4-state Potts model on the rectangular lattice, with J₁, J₂, J₃ and J₄

The infinite rectangular lattice consists of the integer points (x, y), with metric R² = x² + 2y². Each site has one of 4 colours s, and H = Σ J δ(sᵢ, sⱼ), counting each pair once, with couplings labelled by symmetry class.

class | R² | example | pairs per site
1 | 1 | (0,0) to (1,0) | 1
2 | 2 | (0,0) to (0,1) | 1
3 | 3 | (0,0) to (1,1) | 2
4 | 4 | (0,0) to (2,0) | 1

Bound the ground-state energy per site, E₀, for (J₁, J₂, J₃, J₄) = (−20, −11, 7, 10) and (−3, 1, −1, 1).

With spatial averages P = ⟨δ(sᵢ, sⱼ)⟩, the energy per site is E = J₁P₁ + J₂P₂ + 2J₃P₃ + J₄P₄. An inequality that holds in every state of a small cluster can be averaged over all the cluster's symmetry images. That makes it a linear constraint on these moments in any configuration, periodic or not. Below, a, b, c, … are the values on a cluster's sites, in order, and brackets give the classes of their pairs. Each step adds a constraint that the last optimum violates, and minimizes E again. The steps were picked from a wider search, with the final certificate known.

For (−20, −11, 7, 10), E = −20P₁ − 11P₂ + 14P₃ + 10P₄. Term by term, E ≥ −31 at the moments (P₁, P₂, P₃, P₄) = (1, 1, 0, 0).
On the right triangle a (0,0), b (1,0), c (0,1) [ab in class 1; ac in 2; bc in 3], weights −1, 1, 1 give ⟨Σ N²⟩ = 3 − 2P₁ − 2P₂ + 2P₃ ≥ 1, or L₁ = 1 − P₁ − P₂ + P₃ ≥ 0. Here N is the total weight of the sites of one colour, and 4 integers with a given sum have the least Σ N² when as equal as possible. It was −1 at the last optimum; now linear programming gives E ≥ −20 at (1, 0, 0, 0).
On the straight row a (0,0), b (1,0), c (2,0) [ab, bc in 1; ac in 4], weights 1, −1, 1 give ⟨Σ N²⟩ = 3 − 4P₁ + 2P₄ ≥ 1, or L₂ = 1 − 2P₁ + P₄ ≥ 0. It was −1; now E ≥ −31/2 at (1/2, 1/2, 0, 0).
On a (−1,0), b (0,0), c (1,0), d (0,1) [ab, bc in 1; bd in 2; ad, cd in 3; ac in 4], weights 1, −1, 1, 1 give ⟨Σ N²⟩ = 4 − 4P₁ − 2P₂ + 4P₃ + 2P₄ ≥ 1+1, or L₃ = 1 − 2P₁ − P₂ + 2P₃ + P₄ ≥ 0. It was −1/2; now E ≥ −14 at (1/2, 1, 1/2, 0).
The certificate is E + 14 = 8L₁ + 3L₂ + 3L₃ + 4P₄, in which no term is negative. From above, a search of periodic cells suggests colour 1 where x ≡ 0, 1 mod 4; otherwise colour 2 (4-site cell). Per cell 2 of 4, 4 of 4, 4 of 8 and 0 of 4 pairs are alike, which matches the optimum, so E₀ = −14.
Relative to the ordering energy (a uniformly random configuration’s energy minus this one’s), −7/4 + 14 = 49/4, the gap went 139%, 49%, 12%, 0, and dropping one constraint reopens it to 24% (L₂) or 12% (L₃). Dropping just L₁ costs nothing. For general couplings the multipliers are −2J₂ − 2J₃ on L₁, (−J₁ − 2J₃)/2 on L₂, J₂ + 2J₃ on L₃ and (J₁ − 2J₂ − 2J₃ + 2J₄)/2 on P₄. Varying J₄ alone, the proof holds for J₄ ≥ 6. Below 6 the structure is beaten by colour 1 where y ≡ 0 mod 2; otherwise colour 2 (2-site cell), with moments (1, 0, 0, 1).

For (−3, 1, −1, 1), E = −3P₁ + P₂ − 2P₃ + P₄. With L₁ to L₃, E ≥ −4 at (1, 0, 1, 1).
On the sites of L₁, weights 1, −1, 1 give ⟨Σ N²⟩ = 3 − 2P₁ + 2P₂ − 2P₃ ≥ 1, or L₄ = 1 − P₁ + P₂ − P₃ ≥ 0. It was −1; now E ≥ −3 at (1, 1, 1, 1).
The certificate is E + 3 = L₂ + L₄ + (1 − P₃). Take colour 1 everywhere. Per cell 1 of 1, 1 of 1, 2 of 2 and 1 of 1 pairs are alike, which matches the optimum, so E₀ = −3.
Relative to the ordering energy, −3/4 + 3 = 9/4, the gap went 44%, 0, and dropping one constraint reopens it to 44% (L₂) or 44% (L₄). For general couplings the multipliers are J₄ on L₂, J₂ on L₄, −J₁ − J₂ − 2J₄ on (1 − P₁) and −J₂ − 2J₃ on (1 − P₃). Varying J₃ alone, the proof holds for J₃ ≤ −1/2. Above −1/2 the structure is beaten by colour 1 where y ≡ 0 mod 2; otherwise colour 2 (2-site cell), with moments (1, 0, 0, 1).

The searches whose results were kept took under 0.01 s, with candidate clusters and inequalities already listed.